Laser alignment of thioacetone at 20 GW/cm²

Treat thioacetone (SMILES CC(C)=S) as a rigid rotor with polarizabilities 11.62, 8.98 and 6.85 Å³ along its principal axes of inertia a, b and c (B3LYP/def2-SVPD), in a linearly polarized, nonresonant laser. With no angular momentum about the polarization, a state is a function of the polarization's direction n = (x, y, z) in that frame. In GHz, with L = −i n×∇ on the unit sphere, rounded rotational constants, a coupling of 0.3163 per Å³·GW/cm² and an isotropic shift dropped,

H = 8.69 L_x² + 4.89 L_y² + 3.25 L_z² − 30.2x² − 13.5y².

Ignoring nuclear spin, bound the ground level E, the distance δ to the lowest level that is odd under n → −n, and the alignment ⟨x²⟩. All claims are about this model, not about experiment.

Bounds, including derived ones, are rounded outwards (lower ones down, upper ones up). Percentages come from the printed numbers.

Write X = x², Y = y² and Z = z², so that X + Y + Z = 1. Since ‖(iL_x − w·yz)ψ‖² ≥ 0, L_x² ≥ w(Z − Y) − w²YZ for any real w, and cyclically for the other axes. The choices w = (−0.342, 1.766, −1.607) give

8.69 L_x² ≥ −2.97198(Z − Y) − 1.01641716YZ,
4.89 L_y² ≥ 8.63574(X − Z) − 15.25071684ZX,
3.25 L_z² ≥ −5.22275(Y − X) − 8.39295925XY,

so H ≥ U ≈ −16.342X − 15.751Y − 11.608Z − 1.016YZ − 15.251ZX − 8.393XY. A quadratic on a triangle is lowest at a corner, or at a stationary point of an edge or of the inside. The corners give −16.342, −15.751 and −11.608, and the stationary points −18.155 at (0.655, 0, 0.345) and −18.155 at (0.535, 0.465, 0). Hence E ≥ −18.16, where the potential alone gives −30.2.

The table shows what each square is worth, with the other w's optimized again. If the w's add to zero, U is the local energy of the exponential of a quadratic form, as in Barta's method. Slack is the distance to the best upper bound below, −16.881555332, relative to the zero-point energy 13.3.

choice | bound | slack
all three free | −18.16 | 9.6%
sum zero: (−0.27, 1.8, −1.53) | −18.19 | 9.8%
without 8.69 L_x² | −18.40 | 11%
without 4.89 L_y² | −21.87 | 38%
without 3.25 L_z² | −20.19 | 25%

From above, a constant has energy −43.7/3, so E ≤ −14.56, too high by 17% of the zero-point energy. To converge, keep the spherical harmonics of one parity up to degree J (Ritz's upper bound), and among the rest replace the potential by −30.2. That lowers H and leaves only degree J + 2 coupled, while higher degrees lie above 3.25(J + 4)(J + 5) − 30.2.

J (even, odd) | E | odd level | δ | time
0, 1 | [−18.6, −14.5] | [−13.9, −12.6] | [0.6, 6.0] | 9 ms
2, 3 | [−16.889, −16.839] | [−13.5678, −13.5610] | [3.271, 3.328] | 10 ms
4, 5 | [−16.88157, −16.88144] | [−13.5670374, −13.5670286] | [3.31440, 3.31455] | 10 ms
6, 7 | [−16.881555419, −16.881555332] | [−13.567036908, −13.567036902] | [3.31451, 3.31452] | 20 ms

This passes the three squares at J = 2. Without the laser δ would be 8.14, so it is now 0.41 of that. E is concave in the coefficient 30.2 of −x², with slope −⟨x²⟩. It is at least −16.72521 at 29.9 and −17.03868 at 30.5, and at most −16.88155 midway. So (−16.72521 + 16.88155)/0.3 ≤ ⟨x²⟩ ≤ (−16.88155 + 17.03868)/0.3, and the a axis of thioacetone has 0.5211 ≤ ⟨x²⟩ ≤ 0.5238. The last Ritz state has means (0.522, 0.254, 0.224) for (X, Y, Z), uncertified.

Gaps and ratios use the printed bounds unless stated. Intermediate decimals and uncertified values are each rounded from full precision.